BHe⁶⁺ at a bond length of 2, lowest π state: a two-sided bound from Temple's inequality, and the terms that raise the lower bound

An electron moves around two fixed nuclei on the z axis: A, of charge 5, at z = −1, and B, of charge 2, at z = 1. The boron nucleus is A, not B. The electron's distances are a from A and b from B. E is the lowest level with angular momentum 1 about the z axis. In atomic units, without the constant Coulomb energy between A and B,
  H = −∇²/2 + V, with V = −5/a − 2/b.
The task is to bound E from both sides, without a basis set. Proved bounds are rounded outwards at each step, starting from unrounded values. The window and the final percentages come from the printed energies, and a number after “at most” is rounded up.

Use the prolate spheroidal coordinates λ = (a + b)/2 and μ = (a − b)/2, and let p = λ² − μ², so that λ ≥ 1, −1 ≤ μ ≤ 1 and V = 3μ/p − 7λ/p. The lowest state is unique and has no nodes beyond those that its symmetry forces, so it is χ times a function of λ and μ, where χ = x + iy. As ∇²χ = 0, ∇²(χf) = χΔf, where Δf = ∇²f + 2∇χ·∇f/χ. Then
  |∇λ|² = (λ² − 1)/p, |∇μ|² = (1 − μ²)/p, ∇λ·∇μ = 0, Δλ = 4λ/p, Δμ = −4μ/p.

Let E₁ be the next level among states of this form, or the start of their continuum if there is none. On these states (H − E)(H − E₁) ≥ 0, as no level lies between. For a trial state with mean ⟨H⟩ < E₁ and variance σ² = ⟨H²⟩ − ⟨H⟩², that gives
  ⟨H⟩ − σ²/(E₁ − ⟨H⟩) ≤ E ≤ ⟨H⟩ (Temple's inequality).
E₁ may be replaced by a proved lower bound that is still above ⟨H⟩, but not by a variational estimate, which is too high. So first bound E₁ from below.

Give the nuclei shares κ₁ and κ₂ of the kinetic energy, with κ₁ + κ₂ = 1. The two parts are hydrogen-like, with levels −25/(2κ₁n²) and −2/(κ₂n²) for n ≥ 2. At the best split, these add up to −(5/n₁ + 2/n₂)²/2. By Weyl's inequality, n₁ = n₂ = 2 bounds the lowest level, and n₁ = 3, n₂ = 2 the second. This proves E₁ ≥ −32/9 ≥ −3.56.

That argument ignores how much the two nuclei's lowest orbitals overlap. The Birman–Schwinger principle uses it. Let T = (k² − ∇²)/2. The eigenvalues of T⁻¹(1/a) are 1/(kn) for n ≥ 2, and the largest belongs to the Sturmian χ exp(−ka). So in the inner product ⟨f|T|g⟩,
  kT⁻¹(5/a + 2/b) ≤ 7/3 + (5Π₁ + 2Π₂)/6,
where Π₁ and Π₂ project on the two nuclei's Sturmians. Their overlap is O = (1 + w + w²/3) exp(−w), with w = 2k, so the second largest eigenvalue of 5Π₁ + 2Π₂ is Λ = 3.5 − √(2.25 + 10O²). At most one level lies below −k²/2 if 7/3 + Λ/6 ≤ k. Iterate, working from unrounded values and rounding k up:
  k | O | Λ | 7/3 + Λ/6
  2.67 | 0.0760 | 1.9809 | 2.6635
The condition holds at k = 2.67, which proves E₁ ≥ −3.57.

The better of these is E₁ ≥ −3.56. Now take ψ = χP exp(−S). For any function g,
  H(χg exp(−S)) = χ(Wg + ∇S·∇g − Δg/2) exp(−S), with W = V + ΔS/2 − |∇S|²/2.
The variance is the mean square of Hψ/ψ − ⟨H⟩, the deviation of the local energy. Each round shows how much of it lies in a few regions, but chooses its term by scanning a fixed list of 15 terms for P and 3 for S, with S limited to three terms in all. A constant in a denominator is tried at two values, and the better is used. Terms are ranked by the lower bound that they give. The best term, one of the next four, the one with the lowest ⟨H⟩ and a few drawn at random are shortlisted and optimized more thoroughly, and the best of them is kept. A large variational calculation, which is no part of the proof, is done first to set the regions and the constants, to measure gains and to judge when to stop.
The tables below are only computed. Those of the shortlists use unrounded values, and leave out near-ties with the best. For each state that is kept, P is optimized again after S is rounded, and ⟨H⟩ and σ² are enclosed by quadrature with rigorous error bounds.

Start with S = 2.65λ + 2.32μ and P = 1. The local energy is
  W = −3.51125(λ² − 1)/p − 2.6912(1 − μ²)/p − 1.7λ/p − 1.64μ/p,
so its mean and variance follow from those of its terms, which are shown rounded:
  term | mean | covariances with the terms so far
  (λ² − 1)/p | 0.66242 | 0.0403817
  (1 − μ²)/p | 0.33758 | −0.0403817, 0.0403817
  λ/p | 0.87771 | −0.0297089, 0.0297089, 0.138910
  μ/p | −0.39159 | 0.0101840, −0.0101840, −0.128546, 0.132261
Then ⟨H⟩ ≈ −4.08432 and σ² ≤ 0.0122. Temple's correction is at most 0.0122/0.524 ≤ 0.0233, which proves −4.1077 ≤ E ≤ −4.0843.

Round 1. Of five regions, which may overlap, those with the most variance are:
  region | probability | share of σ² | mean deviation there
  a < 0.5 | 11% | 12% | 0.01
  b < 1 | under 0.5% | 40% | −0.9
  μ > −0.1 | 5% | 70% | −0.29
With S = αλ + βμ, some shortlisted terms for P have these values of ∇S·∇g − Δg/2:
  g = μ⁵: (−10μ³ + 5βμ⁴ + 20μ⁵ − 5βμ⁶)/p
  g = λ²: (1 − 2αλ − 5λ² + 2αλ³)/p
  g = μ²: (−1 + 2βμ + 5μ² − 2βμ³)/p
  g = λμ²: (−λ − αμ² + 2βλμ + 3λμ² + αλ²μ² − 2βλμ³)/p
  g = λμ⁴: (6λ(2μ⁴ − μ²) + 4βλ(μ³ − μ⁵) + αμ⁴(λ² − 1))/p
With all the parameters optimized again for each shortlisted term:
  term | its coefficient | ⟨H⟩ | σ² | lower bound
  μ⁵ in P | −0.039 | −4.08576 | 0.00887 | −4.1026
  λ² in P | −0.027 | −4.08460 | 0.0111 | −4.1057
  μ² in P | 0.27 | −4.08825 | 0.00232 | −4.0926
  λμ² in P | 0.13 | −4.08680 | 0.00593 | −4.0981
  λμ⁴ in P | 0.043 | −4.08605 | 0.00806 | −4.1014
Keep μ² in P. Rounded, S = 2.65λ + 1.98μ and P = 1 + 0.26μ².
Then ⟨H⟩ ≈ −4.088211 and σ² ≤ 0.00236. Temple's correction is at most 0.00236/0.528 ≤ 0.00447, which proves −4.09269 ≤ E ≤ −4.08821.

Round 2. Of five regions, which may overlap, those with the most variance are:
  region | probability | share of σ² | mean deviation there
  b < 1 | 1% | 33% | −0.12
  λ > 2.09 | 9% | 28% | 0.079
  μ > −0.1 | 7% | 40% | 0.01
With S = αλ + βμ, some shortlisted terms for P have these values of ∇S·∇g − Δg/2:
  g = 1/(1 + λ): (α(1 − λ²)/(1 + λ)² + 2λ/(1 + λ)² + (1 − λ²)/(1 + λ)³)/p
  g = μ²/λ: (−1/λ + μ²/λ³ + αμ²/λ² + 2βμ/λ + 6μ²/λ − αμ² − 2βμ³/λ)/p
  g = μ³: (−3μ + 3βμ² + 9μ³ − 3βμ⁴)/p
  g = μ: (β + 2μ − βμ²)/p
With all the parameters optimized again for each shortlisted term:
  term | its coefficient | ⟨H⟩ | σ² | lower bound
  λμ² in P | no gain (meaning under about 1% of what is left to gain)
  1/(1 + λ) in P | −0.50 | −4.088566 | 0.00113 | −4.09070
  μ³ in S | −0.033 | −4.088359 | 0.00188 | −4.09192
  μ²/λ in P | −0.078 | −4.088392 | 0.00186 | −4.09191
  λ² in P | −0.030 | −4.088575 | 0.00118 | −4.09081
  μ³ in P | 0.062 | −4.088381 | 0.00176 | −4.09171
  μ in P | −0.22 | −4.088395 | 0.00169 | −4.09160
Keep 1/(1 + λ) in P, although λ² in P gives a lower ⟨H⟩. Rounded, S = 2.75λ + 1.98μ and P = 1 + 0.21μ² − 0.49/(1 + λ).
Then ⟨H⟩ ≈ −4.088586 and σ² ≤ 0.00115. Temple's correction is at most 0.00115/0.528 ≤ 0.00218, which proves −4.09077 ≤ E ≤ −4.08858.

Round 3. Of five regions, which may overlap, those with the most variance are:
  region | probability | share of σ² | mean deviation there
  a < 0.5 | 11% | 14% | 0.011
  b < 1 | 1% | 62% | −0.13
  μ > −0.1 | 7% | 73% | 0.01
With S = αλ + βμ, some shortlisted terms for P have these values of ∇S·∇g − Δg/2:
  g = λ³: (3λ − 3αλ² − 9λ³ + 3αλ⁴)/p
  g = λ: (−α − 2λ + αλ²)/p
  g = λμ: (−αμ + βλ + αλ²μ − βλμ²)/p
With all the parameters optimized again for each shortlisted term:
  term | its coefficient | ⟨H⟩ | σ² | lower bound
  μ in P | −0.14 | −4.088643 | 7.48×10⁻⁴ | −4.09006
  λ³ in P | −0.0031 | −4.088602 | 0.00103 | −4.09055
  λ in P | −0.092 | −4.088621 | 9.69×10⁻⁴ | −4.09045
  μ³ in P | 0.048 | −4.088702 | 5.79×10⁻⁴ | −4.08980
  λμ in P | −0.067 | −4.088630 | 6.71×10⁻⁴ | −4.08990
Keep μ³ in P. Rounded, S = 2.75λ + 1.96μ and P = 1 + 0.274μ² − 0.5/(1 + λ) + 0.05μ³.
Then ⟨H⟩ ≈ −4.088694 and σ² ≤ 5.96×10⁻⁴. Temple's correction is at most 5.96×10⁻⁴/0.528 ≤ 0.00113, which proves −4.08983 ≤ E ≤ −4.08869.

Round 4. Of five regions, which may overlap, those with the most variance are:
  region | probability | share of σ² | mean deviation there
  b < 1 | 1% | 49% | −0.03
  μ < −0.9 | 7% | 16% | −0.033
  μ > −0.1 | 7% | 59% | 0.016
With S = αλ + βμ, some shortlisted terms for P have these values of ∇S·∇g − Δg/2:
  g = μ⁶: (−15μ⁴ + 6βμ⁵ + 27μ⁶ − 6βμ⁷)/p
With all the parameters optimized again for each shortlisted term:
  term | its coefficient | ⟨H⟩ | σ² | lower bound
  μ⁵ in P | −0.026 | −4.088726 | 4.19×10⁻⁴ | −4.08952
  μ⁶ in P | 0.018 | −4.088730 | 3.82×10⁻⁴ | −4.08945
  μ²/λ in P | −0.034 | −4.088734 | 4.61×10⁻⁴ | −4.08961
  μ² in S | −0.24 | −4.088770 | 1.81×10⁻⁴ | −4.08911
Keep μ² in S. Rounded, S = 2.76λ + 1.96μ − 0.24μ² and P = 1 + 0.095μ² − 0.48/(1 + λ) + 0.08μ³.
Then ⟨H⟩ ≈ −4.0887704 and σ² ≤ 1.85×10⁻⁴. Temple's correction is at most 1.85×10⁻⁴/0.528 ≤ 3.51×10⁻⁴, which proves −4.089122 ≤ E ≤ −4.088770.

Round 5. Of five regions, which may overlap, those with the most variance are:
  region | probability | share of σ² | mean deviation there
  a < 0.5 | 11% | 13% | 0.009
  b < 1 | 1% | 54% | within ±0.005
  μ > −0.1 | 7% | 68% | 0.014
With S = αλ + βμ + γμ², some shortlisted terms for P have these values of ∇S·∇g − Δg/2:
  g = λμ²: (λ(3μ² − 1) + 2βλ(μ − μ³) + 4γλ(μ² − μ⁴) + αμ²(λ² − 1))/p
  g = μ²/λ: (−1/λ + μ²/λ³ + αμ²/λ² + 2βμ/λ + 6μ²/λ + 4γμ²/λ − αμ² − 2βμ³/λ − 4γμ⁴/λ)/p
  g = μ⁴: (−6μ² + 4βμ³ + 14μ⁴ + 8γμ⁴ − 4βμ⁵ − 8γμ⁶)/p
  g = μ: (β + 2μ + 2γμ − βμ² − 2γμ³)/p
  g = λ: (−α − 2λ + αλ²)/p
With all the parameters optimized again for each shortlisted term:
  term | its coefficient | ⟨H⟩ | σ² | lower bound
  λμ² in P | no gain
  μ²/λ in P | no gain
  μ⁴ in P | 0.036 | −4.0887883 | 3.01×10⁻⁵ | −4.088845
  μ in P | −0.18 | −4.0887656 | 1.12×10⁻⁴ | −4.088978
  λ in P | −0.10 | −4.0887753 | 1.69×10⁻⁴ | −4.089095
Keep μ⁴ in P. Rounded, S = 2.757λ + 1.974μ − 0.26μ² and P = 1 + 0.086μ² − 0.467/(1 + λ) + 0.131μ³ + 0.036μ⁴.
Then ⟨H⟩ ≈ −4.08878821 and σ² ≤ 3.03×10⁻⁵. Temple's correction is at most 3.03×10⁻⁵/0.528 ≤ 5.74×10⁻⁵, which proves −4.0888457 ≤ E ≤ −4.0887882.
Only five rounds were planned, so stop here.

The window is 5.8×10⁻⁵ wide, at most 1.5×10⁻⁵ of the binding energy below the continuum for this symmetry at 0. The large variational calculation gives E ≈ −4.0887934 and E₁ ≤ −2.54 (computed). So 91% of the window lies below E, and a better bound on E₁ could cut Temple's correction by at most 66%.